One electron on the bare nuclei of C₅H₄O (SMILES C#CC(=C)C=O)

The 10 nuclei of C₅H₄O are fixed by this idealized Z-matrix, in bohr and degrees:
C1
C2 C1 2.25
C3 C2 2.7 C1 180
C4 C3 2.55 C2 121
C5 C3 2.8 C2 120 C4 180
O6 C5 2.3 C3 124 C2 180
H7 C1 2 C2 180
H8 C4 2.05 C3 121 C2 180
H9 C4 2.05 C3 122 C2 0
H10 C5 2.1 C3 115 C2 0
One nonrelativistic electron in ℝ³ has H = −½Δ − Σ Zᵢ/rᵢ in atomic units. We enclose the deepest levels of this ion, C₅H₄O⁴¹⁺.

Bounds are rounded outwards (lower ones down, upper ones up). Percentages come from the printed numbers.

Near a nucleus Z, the other 9 attract by Φ + U₁ + U₂ + …, where the multipole Uₗ has the angular mean square (Mₗrˡ)²/(2l+1), so M₁ is the field. Its 1s level should be near e = −Z²/2 − Φ. Distances are shown rounded, but all sums use them unrounded.
C1: Φ = 6/2.25 + 6/4.95 + 6/6.63 + 6/6.80 + 8/9.02 + 1/2 + 1/8.60 + 1/6.67 + 1/6.61 ≈ 7.470, so e ≈ −25.470. The fields, 1.2 from C2, 0.25 from H7, 0.24 from C3, 0.14 from C4 and 5 more, combine to M₁ = 1.57; M₂ = 0.748 and M₃ = 0.187.
C2: Φ = 6/2.25 + 6/2.7 + 6/4.57 + 6/4.76 + 8/6.90 + 1/4.25 + 1/6.45 + 2×1/5.06 ≈ 9.407, so e ≈ −27.407. The fields, 1.2 from C1, 0.82 from C3, 0.29 from C4, 0.26 from C5 and 5 more, combine to M₁ = 0.292; M₂ = 0.943 and M₃ = 0.115.
C3: Φ = 6/4.95 + 6/2.7 + 6/2.55 + 6/2.8 + 8/4.51 + 1/6.95 + 1/4.01 + 1/4.03 + 1/4.15 ≈ 10.587, so e ≈ −28.587. The fields, 0.92 from C4, 0.82 from C2, 0.77 from C5, 0.39 from O6 and 5 more, combine to M₁ = 0.164; M₂ = 0.565 and M₃ = 0.293.
C4: Φ = 6/6.63 + 6/4.57 + 6/2.55 + 6/4.61 + 8/5.33 + 1/8.55 + 2×1/2.05 + 1/6.43 ≈ 8.620, so e ≈ −26.620. The fields, 0.92 from C3, 0.29 from C2, 0.28 from C5, 0.28 from O6 and 5 more, combine to M₁ = 1.46; M₂ = 0.475 and M₃ = 0.204.
C5: Φ = 6/6.80 + 6/4.76 + 6/2.8 + 6/4.61 + 8/2.3 + 1/8.69 + 1/5.01 + 1/6.52 + 1/2.1 ≈ 10.009, so e ≈ −28.009. The fields, 1.5 from O6, 0.77 from C3, 0.28 from C4, 0.26 from C2 and 5 more, combine to M₁ = 1.10; M₂ = 0.752 and M₃ = 0.362.
O6: Φ = 6/9.02 + 6/6.90 + 6/4.51 + 6/5.33 + 6/2.3 + 1/11.0 + 1/4.78 + 1/7.38 + 1/3.83 ≈ 7.296, so e ≈ −39.296. The fields, 1.1 from C5, 0.30 from C3, 0.21 from C4, 0.13 from C2 and 5 more, combine to M₁ = 1.82; M₂ = 0.568 and M₃ = 0.220.

Cutting space into disjoint balls and their exterior, with Neumann conditions, lowers every level. For a nucleus alone in a ball of radius d, the slopes of hydrogen's regular s and p solutions at Zd give floors, in units of Z²: O (d = 1) has its first two levels above −0.501×64 and −0.159×64; C (d = 0.9) has its first two levels above −0.504×36 and −0.183×36; H (d = 0.6) has no level under −2.557. In C3's ball the others attract by at most Σ Z/(distance − 0.9) ≈ 6/4.05 + 6/1.8 + 6/1.65 + 6/1.9 + 8/3.61 + 1/6.05 + 1/3.11 + 1/3.13 + 1/3.25, which rounds up to 15.0. The exterior's potential is harmonic, so it is lowest on some ball's surface. For each ball, here are that attraction, the floors under its first two levels, and the floor under the potential on its surface.
ball | others | first | second | surface
C1 | 10.4 | −28.6 | −17.0 | −17.1
C2 | 13.3 | −31.5 | −19.9 | −20.0
C3 | 15.0 | −33.2 | −21.6 | −21.7
C4 | 11.8 | −30.0 | −18.4 | −18.5
C5 | 14.5 | −32.7 | −21.1 | −21.2
O6 | 10.4 | −42.5 | −20.6 | −18.4
H10 (the worst H) | 12.0 | −14.6 | – | −13.7
So at most 6 levels lie under ρ = −21.7, set by C3's surface, and the ground energy is at least −42.5, against −882 for the united atom.

With that count, Temple's lower bound lies about σ²/(−21.7 − e) under the energy of a trial function with variance σ². A plain 1s has σ² ≈ M₁²/Z² + 9M₂²/2Z⁴ + 45M₃²/Z⁶. The factor 1 + Σ Uₗ(1/(lZ²) + r/((l+1)Z)), over l ≤ L, cancels those multipoles and gains about 9M₁²/4Z⁴ + 15M₂²/2Z⁶ + 525M₃²/8Z⁸.
C1: σ² ≈ 1.57²/36 + 0.748²/288 + 0.187²/1037 ≈ 0.070, and with every remainder bounded it is at most 0.072, costing 0.072/3.77 = 0.019. Polarizing gains 0.0043 + 9.0×10⁻⁵ + 1.4×10⁻⁶, and leaves σ² ≤ 0.0030, 0.00032, 0.00025 for L = 1, 2, 3.
C2: σ² ≈ 0.292²/36 + 0.943²/288 + 0.115²/1037 ≈ 0.0055, and with every remainder bounded it is at most 0.0057, costing 0.0057/5.71 = 0.0010. Polarizing gains 0.00015 + 0.00014 + 5.2×10⁻⁷, and leaves σ² ≤ 0.0033, 4.0×10⁻⁵, 3.0×10⁻⁵ for L = 1, 2, 3.
C3: σ² ≈ 0.164²/36 + 0.565²/288 + 0.293²/1037 ≈ 0.0019, and with every remainder bounded it is at most 0.0020, costing 0.0020/6.89 = 0.00029. Polarizing gains 4.7×10⁻⁵ + 5.1×10⁻⁵ + 3.4×10⁻⁶, and leaves σ² ≤ 0.0013, 9.9×10⁻⁵, 5.6×10⁻⁶ for L = 1, 2, 3.
C4: σ² ≈ 1.46²/36 + 0.475²/288 + 0.204²/1037 ≈ 0.060, and with every remainder bounded it is at most 0.061, costing 0.061/4.92 = 0.012. Polarizing gains 0.0037 + 3.6×10⁻⁵ + 1.6×10⁻⁶, and leaves σ² ≤ 0.0014, 0.00021, 0.00015 for L = 1, 2, 3.
C5: σ² ≈ 1.10²/36 + 0.752²/288 + 0.362²/1037 ≈ 0.036, and with every remainder bounded it is at most 0.037, costing 0.037/6.31 = 0.0059. Polarizing gains 0.0021 + 9.1×10⁻⁵ + 5.1×10⁻⁶, and leaves σ² ≤ 0.0023, 0.00027, 8.0×10⁻⁵ for L = 1, 2, 3.
O6: σ² ≈ 1.82²/64 + 0.568²/910 + 0.220²/5825 ≈ 0.052, and with every remainder bounded it is at most 0.053, costing 0.053/17.6 = 0.0030. Polarizing gains 0.0018 + 9.2×10⁻⁶ + 1.9×10⁻⁷, and leaves σ² ≤ 0.00052, 4.0×10⁻⁵, 2.8×10⁻⁵ for L = 1, 2, 3.

Lehmann's method treats the 6 functions together: if (H−λ)(H−ρ) is negative on the span of m of them, m levels lie between λ and ρ. Terms between sites are bounded by Cauchy–Schwarz. This and Ritz's upper bounds take 0.8 s of interval arithmetic. The table has each level's enclosure without polarization, its widths before rounding as L grows, and the best enclosure.
level | near | L=0 | widths at L=1, 2, 3 | best | width/Φ
1 | O6 | [−39.2994, −39.2963] | 3×10⁻⁵, 2×10⁻⁶, 1×10⁻⁶ | [−39.298176, −39.298174] | 3×10⁻⁵%
2 | C3 | [−28.58688, −28.58658] | 0.0002, 2×10⁻⁵, 1×10⁻⁶ | [−28.586690, −28.586688] | 2×10⁻⁵%
3 | C5 | [−28.0146, −28.0087] | 0.0004, 4×10⁻⁵, 1×10⁻⁵ | [−28.01096, −28.01094] | 0.0002%
4 | C2 | [−27.40815, −27.40715] | 0.0006, 9×10⁻⁶, 8×10⁻⁶ | [−27.407454, −27.407445] | 0.0001%
5 | C4 | [−26.633, −26.619] | 0.0003, 4×10⁻⁵, 3×10⁻⁵ | [−26.62368, −26.62364] | 0.0005%
6 | C1 | [−25.490, −25.470] | 0.0008, 9×10⁻⁵, 7×10⁻⁵ | [−25.47465, −25.47457] | 0.001%

The C levels spread over at least 3.11, from C3 up to C1. To more digits C1's e is in [−25.4701357, −25.4701356], so level 6 lies between 0.00443 and 0.00452 below it. The balls' −42.5 was 8.1% too low.